Three lower bounds compared for a cosh-type well in two-dimensional hyperbolic space

(a) A particle in two-dimensional hyperbolic space of curvature −1 has H = −∇² + V with V = (1/4) cosh²r − 8 sech⁴r (ħ²/2m = 1), where r is the distance from a fixed point. E₀ is its lowest energy. Bound E₀ by a solvable potential, by a factorization and by Temple's inequality.
(b) As in (a), with V = 4 cosh²r − 8 sech⁴r.

Bounds are rounded outwards (lower ones down, upper ones up), and energy variances are rounded up. Gaps, percentages and ratios of misses come from the rounded numbers as printed.

(a) The ground state has no node, so work among radial states. Here ∇²ψ = ψ″ + ψ′ coth r, with weight sinh r. Put y = sech²r ∈ (0, 1], so that y′ = −2y tanh r, tanh²r = 1 − y and V = 1/(4y) − 8y².

The Pöschl–Teller potential V₀ = −266y/25 has levels eₙ = 1/4 − (23/10 − 2n)² for n < 23/20, and a continuum from 1/4. Since
  y(V − V₀ − 23/8) = 1/4 − 23y/8 + 266y²/25 − 8y³ = (1 − y)[8(y − 33/200)² + 43/2500] + 3/200 ≥ 0
min–max gives E₀ ≥ −126/25 + 23/8 = −433/200.

For real W(r), integrating ‖ψ′ + Wψ‖² by parts gives H = A†A + U, with A = d/dr + W and U = V + div W − W², where div W = W′ + W coth r. As A†A ≥ 0, E₀ ≥ inf U, and a number lies under U if the difference can be written with no negative term. With W = (a + by) tanh r, U = 1/(4y) + a − a² + (a² − 2ab + a − b)y + (2ab − b² + 3b − 8)y² + b²y³, and inf U is largest near a = 2.28 and b = 0.841. For W = (57/25 + 21y/25) tanh r,
  div W = 57/25 + 36y/25 + 63y²/25 and W² = 3249/625 − 171y/125 − 1953y²/625 − 441y³/625
  U = 1/(4y) − 1824/625 + 351y/125 − 1472y²/625 + 441y³/625
  y(U + 38/25) = 1/4 − 874y/625 + 351y²/125 − 1472y³/625 + 441y⁴/625 = (y − 1/2)²[(1 − y)(118/125 − 441y/625) + 19/500] + (9/2000 − y/250) ≥ 0
so E₀ ≥ −38/25 = −1.52.

Let E₁ be the next level in this sector. The Pöschl–Teller potential V₀ = −12y has levels eₙ = 1/4 − (5/2 − 2n)² for n < 5/4, and a continuum from 1/4. Since
  y(V − V₀ − 29/9) = 1/4 − 29y/9 + 12y² − 8y³ = (y − 1/6)²(9 − 8y) + y²/3 ≥ 0
min–max gives E₁ ≥ 29/9. If E₁ ≥ ρ, then (H − E₀)(H − ρ) ≥ 0, so a state of mean energy η < ρ and variance σ² gives Temple's bounds η − σ²/(ρ − η) ≤ E₀ ≤ η.

For ψ = φ = sech³r, (H + 6)ψ = (1/(4y) + 12y − 8y²)φ. Averaging over the normalized φ², ⟨yⁿ⁺¹⟩/⟨yⁿ⟩ = (2n + 5)/(2n + 7), so ⟨1/y²⟩ = 5, ⟨1/y⟩ = 5/3, ⟨y⟩ = 5/7, ⟨y²⟩ = 5/9, ⟨y³⟩ = 5/11 and ⟨y⁴⟩ = 5/13. Then
  (ψ, (H + 6)ψ) = ⟨1/(4y) + 12y − 8y²⟩ = 5/12 + 60/7 − 40/9 = 1145/252
  ‖(H + 6)ψ‖² = ⟨1/(16y²) + 6 − 4y + 144y² − 192y³ + 64y⁴⟩ = 5/16 + 6 − 20/7 + 80 − 960/11 + 320/13 = 333101/16016
so η = −6 + 1145/252 = −367/252 and σ² = 333101/16016 − (1145/252)² < 0.154. Thus E₀ ≥ −367/252 − 0.154/(29/9 + 367/252) > −1.490.

So −1.490 ≤ E₀ ≤ −1.456, a gap of 0.54% of the zero-point energy (6.28). Numerically (uncertified) E₀ ≈ −1.4681. On the same scale the lower bounds −2.165, −1.520 and −1.490 miss it by 11%, 0.83% and 0.35%, and the upper by 0.19%. Here Temple's inequality comes 0.0519/0.0219 ≈ 2.4 times closer than the factorization.

(b) Put y = sech²r ∈ (0, 1], so that y′ = −2y tanh r, tanh²r = 1 − y and V = 4/y − 8y².

The Pöschl–Teller potential V₀ = −2773y/144 has levels eₙ = 1/4 − (41/12 − 2n)² for n < 41/24, and a continuum from 1/4. Since
  y(V − V₀ − 2197/144) = 4 − 2197y/144 + 2773y²/144 − 8y³ = (1 − y)[8(y − 7/10)² + (2/25 − 41y/720)] ≥ 0
min–max gives E₀ ≥ −1645/144 + 2197/144 = 23/6.

With W = (a + by + ky²) tanh r, U = 4/y + a − a² + (a² − 2ab + a − b)y + (2ab − 2ak − b² + 3b − 3k − 8)y² + (2ak + b² − 2bk + 5k)y³ + (2bk − k²)y⁴ + k²y⁵, and inf U is largest near a = 5.16, b = −2.55 and k = 1.40. For W = (103/20 − 51y/20 + 7y²/5) tanh r,
  div W = 103/20 + 77y/10 − 237y²/20 + 7y³ and W² = 10609/400 − 4223y/80 + 755y²/16 − 449y³/16 + 91y⁴/10 − 49y⁵/25
  U = 4/y − 8549/400 + 4839y/80 − 5363y²/80 + 561y³/16 − 91y⁴/10 + 49y⁵/25
  y(U − 791/200) = 4 − 10131y/400 + 4839y²/80 − 5363y³/80 + 561y⁴/16 − 91y⁵/10 + 49y⁶/25 = (y − 1/2)²[(y − 3/4)²[(49/25)(y − 15/14)² + 99151/269200] + (187489/10768)(y − 7841/8660)²] + (1/16)(y − 201/200)² + 99/640000 ≥ 0
so E₀ ≥ 791/200 = 3.955.

The Pöschl–Teller potential V₀ = −30y has levels eₙ = 1/4 − (9/2 − 2n)² for n < 9/4, and a continuum from 1/4. Since
  y(V − V₀ − 62/3) = 4 − 62y/3 + 30y² − 8y³ = (y − 5/12)²(551/24 − 8y) + (3/8)(y − 7/36)² ≥ 0
min–max gives E₁ ≥ −6 + 62/3 = 44/3.

For ψ = φ = (sech r)^(9/2), (H + 63/4)ψ = (4/y + 99y/4 − 8y²)φ. Averaging over the normalized φ², ⟨yⁿ⁺¹⟩/⟨yⁿ⟩ = (n + 4)/(n + 5), so ⟨1/y²⟩ = 2, ⟨1/y⟩ = 4/3, ⟨y⟩ = 4/5, ⟨y²⟩ = 2/3, ⟨y³⟩ = 4/7 and ⟨y⁴⟩ = 1/2. Then
  (ψ, (H + 63/4)ψ) = ⟨4/y + 99y/4 − 8y²⟩ = 16/3 + 99/5 − 16/3 = 99/5
  ‖(H + 63/4)ψ‖² = ⟨16/y² + 198 − 64y + 9801y²/16 − 396y³ + 64y⁴⟩ = 32 + 198 − 256/5 + 3267/8 − 1584/7 + 32 = 110009/280
so η = −63/4 + 99/5 = 81/20 and σ² = 110009/280 − (99/5)² = 1189/1400. Thus E₀ ≥ 81/20 − (1189/1400)/(44/3 − 81/20) = 70809/17836 > 3.970.

So 3.970 ≤ E₀ ≤ 4.050, a gap of 1.0% of the zero-point energy (8.01). Numerically (uncertified) E₀ ≈ 4.0149. On the same scale the lower bounds 3.833, 3.955 and 3.970 miss it by 2.3%, 0.75% and 0.56%, and the upper by 0.44%. Here Temple's inequality comes 0.0599/0.0449 ≈ 1.3 times closer than the factorization.